Lehmann's bounds on two ¹A′ levels of LiHe₂⁵⁺ (isosceles triangle with apex angle 120°, R = 0.6 bohr)

Two electrons move in the continuum around fixed nuclei: Li and He(2) are each a distance R from He(1), at an angle of 120°, where R = 0.6. In atomic units Ĥ = h₁ + h₂ + 1/r₁₂, with h = −∇²/2 − 3/r_Li − 2/r_He(1) − 2/r_He(2). Energies omit the nuclear repulsion, 4/0.6 + 6/0.6 + 6/1.0392 ≈ 22.440. The point group is Cs, with Li at (0.45, 0, 0), He(1) at (−0.11, −0.20, 0) and He(2) at (−0.57, 0.20, 0). In the sector ¹A′ (totally symmetric), the levels are E₀ ≤ E₁ ≤ …, with each multiplet counted once. Enclose the lowest few together.

Energy bounds are rounded outwards (lower ones and ρ down, upper ones up), and certified gaps are rounded up. The height above E₀ and its percentage come from the printed bounds.

The states of h below −1.89 are counted by the eigenvalues above 1 of its Birman–Schwinger kernel. Expanding that in 1518 Sturmians, with a bound on the rest, shows that eigenvalue number 15 is at most 0.956, so there are only 14: 10×a′ + 4×a″. Gaussian orbitals |i⟩ approximate those, and 9×a′ + 4×a″ more allow for correlation. Bounds on their residuals prove h ≥ Σ eᵢ|i⟩⟨i| − 1.89(1 − P), where P projects on all 27. These are the main ones used below, with their radius about the centre of charge, their mean inverse distance from each kind of centre (which shows where they sit) and their e:

orbital | √⟨r²⟩ | ⟨1/r_Li⟩ | ⟨1/r_He(1)⟩ | ⟨1/r_He(2)⟩ | e
1a′ | 0.559 | 2.59 | 2.37 | 1.43 | −10.520
2a′ | 0.776 | 1.93 | 1.65 | 2.03 | −7.090
3a′ | 0.965 | 1.20 | 1.51 | 1.23 | −5.032
4a′ | 1.4 | 0.97 | 1.08 | 0.83 | −3.898
5a′ | 1.4 | 1.04 | 0.91 | 1.04 | −3.167
6a′ | 1.7 | 0.78 | 0.76 | 0.81 | −2.847

Without repulsion a configuration has its bare energy, the sum of its e. A state with an electron outside P is only known to lie above −10.520 − 1.89 = −12.410, a ceiling on every bound from these orbitals. Bazley's projection restores part of the repulsion: by Cauchy–Schwarz, 1/r₁₂ is at least the operator that is (Q r₁₂ Q)⁻¹ on a set Q of configurations and 0 elsewhere, so that replacement lowers every level.

Alone in Q, a configuration is lifted by 1/⟨r₁₂⟩, which is less than its true ⟨1/r₁₂⟩, while the others stay at their bare energies. The lowest few are:

sector | configuration | bare | ⟨r₁₂⟩ | bare + 1/⟨r₁₂⟩ | ⟨1/r₁₂⟩
¹A′ | (1a′)² | −10.520 − 10.520 = −21.040 | 0.6965 | −19.60 | 1.89
¹A′ | 1a′ 2a′ | −10.520 − 7.090 = −17.610 | 0.7386 | −16.26 | 1.85
¹A′ | 1a′ 3a′ | −10.520 − 5.032 = −15.552 | 0.9578 | −14.51 | 1.39
¹A′ | 1a′ 4a′ | −10.520 − 3.898 = −14.418 | 1.372 | −13.69 | 1.03
¹A′ | (2a′)² | −7.090 − 7.090 = −14.180 | 0.9725 | −13.15 | 1.45
¹A′ | 1a′ 5a′ | −10.520 − 3.167 = −13.687 | 1.403 | −12.97 | 0.961
¹A′ | 1a′ 6a′ | −10.520 − 2.847 = −13.367 | 1.686 | −12.77 | 0.765

That projection supplies a ρ ≤ Eₙ. Take the lowest n Ritz functions ψ of K correlated Gaussians, with upper bounds λ and residuals r = (Ĥ − λ)ψ. If their matrix of (Ĥ − x)(Ĥ − ρ) has k negative eigenvalues, then at least k levels lie between x and ρ, so Eₙ₋ₖ > x. That is Lehmann's bound. Even with half its kinetic energy, h is certified to stay above −15.1. So with T the electrons' kinetic energy and any s > 0, Ĥ + c ≥ (T + s)/2 for c = 30.2 + s/2. Dividing the product by Ĥ + c gives a weighted bound, in which (ρ + c)μ takes the place of ‖r‖² when x is near λ, for a certified μ ≥ 2⟨r|(T + s)⁻¹|r⟩. For comparison, "one by one" estimates the gap from applying that to single functions from the top down, each taking as its ρ the better of the result for the level above and Bazley's bound on it.

¹A′ has 19·20/2 (a′⊗a′) + 8·9/2 (a″⊗a″) = 226 configurations. With Q made from the lowest orbitals:

orbitals | size of Q | E₀ ≥ | E₁ ≥ | E₂ ≥
1 | 1 | −19.605 | −17.610 | −15.552
2 | 3 | −19.556 | −16.235 | −15.552
3 | 6 | −19.543 | −16.230 | −14.495
4 | 7 | −19.536 | −16.230 | −14.495
6 | 16 | −19.497 | −16.198 | −14.488
9 | 31 | −19.490 | −16.163 | −14.478
14 | 65 | −19.476 | −16.162 | −14.438
20 | 126 | −19.451 | −16.071 | −14.401
27 | 226 | −19.351 | −15.993 | −14.324

Take n = 2, ρ = −14.324, s = 5 and c = 32.7. In brackets is each Ritz value's gap to its weighted lower bound, with both rounded outwards:

K | λ₀ | λ₁ | seconds
8 | −19.100 (1.244) | −15.692 (3.611) | 0.1
16 | −19.209 (0.341) | −15.814 (1.471) | 0.2
32 | −19.240 (0.093) | −15.863 (0.391) | 0.5
64 | −19.248 (0.020) | −15.876 (0.079) | 1.5
128 | −19.2506 (0.0022) | −15.878 (0.012) | 5.0
256 | −19.25079 (0.00030) | −15.8792 (0.0015) | 19

At K = 256, the certified gaps compare with the estimates from the matrix's diagonal alone:

level | ‖r‖²/(ρ − λ) | unweighted gap | μ(ρ + c)/(ρ − λ) | weighted gap | one by one
E₀ | 1.25/4.92679 ≈ 0.25 | 0.26 | 7.71×10⁻⁵·18.376/4.92679 ≈ 0.00029 | 0.00030 | 0.00038
E₁ | 1.20/1.5552 ≈ 0.77 | 0.77 | 0.000118·18.376/1.5552 ≈ 0.0014 | 0.0015 | 0.0014

level | leading configurations (uncertified) | best enclosure | height above E₀
E₀ | (1a′)² 98% | [−19.25109, −19.25079] | —
E₁ | 1a′ 2a′ 97% | [−15.8807, −15.8792] | [3.37009, 3.37189] (±0.027%)